Ground state of 7 particles with the Coulomb repulsion 1/r in a 2D quartic trap

7 identical classical particles move in 2 dimensions, each with the energy U = ρ⁴/4 at distance ρ from the centre. Each of the 21 pairs adds v = 1/r, with r the straight-line distance. Enclose the lowest energy E₀ over all configurations.

Bounds are rounded outwards (lower ones down, upper ones up). Gaps come from the printed bounds.

The tangent in r² at r = 1.75 gives v ≥ 0.85714 − 0.093295r² (rounded outwards). As Σ_pairs r² ≤ 7 Σρ², each particle is left with U − 0.653065ρ² ≥ −0.4265, and E₀ ≥ 15.01. A regular 7-gon at ρ = 1.18 has the distances 1.024, 1.845, 2.301. Unrounded, they give v = 0.976595, 0.541969, 0.434626, with U = 0.4846944, so E₀ ≤ 17.06520.

The best of 600 numerical descents (7 mirror lines), with its particles grouped by ρ, and with distances and energies from the unrounded positions:
particles | ρ | azimuths φ (°) | nearest r | ΣU | Σv within
7 | 1.182 | 0 51 103 154 206 257 309 | 1.025 | 3.4130241 | 13.6520962
The total, verified and rounded up, gives E₀ ≤ 17.06513.

Let K(x, x′) = Σ_m K_m(ρ, ρ′) cos m(φ − φ′). If each K_m is a positive semidefinite form in a few functions of ρ, then Σ_ij K, with i = j included, is a sum of squares. Subtracting it and sharing the one-body terms among the pairs gives E₀ ≥ 21 min [v − 2K(x, x′) + W(x) + W(x′)] with W = [U − K(x, x)]/6. With functions adapted to the trial configuration above, a semidefinite program picks K at sampled positions, and the minimum is then bounded rigorously on small cells, and far out by the growth of U. Its dual, the relaxed optimum, is a pair distribution that no configuration need have. The table gives its (uncertified) particle count and mean ρ. Gaps are relative to 7a|v′(a)| = 6.80, with a = 1.03 the median nearest distance.
functions for m = 0, 1, … | relaxed optimum | lower bound | gap | seconds
2 1 1 | 7 at 1.15 | 16.163 | 13% | 6.5
3 2 1 1 | 7 at 1.18 | 16.769 | 4.4% | 7.5
4 3 2 2 1 1 | 7 at 1.18 | 17.06461 | 0.0076% | 6.7

A harmonic costs nothing on a thin ring where its own sum vanishes. On the trial's largest row, the unrounded angles give Σ_ij cos m(φ − φ′) = 0 for m = 1 to 5. Most of the best kernel's gap of 0.00052 is lost in passing from sampled positions to whole cells.

In all, 17.06461 ≤ E₀ ≤ 17.06513, a gap of 0.0076% against the tangent's 30%.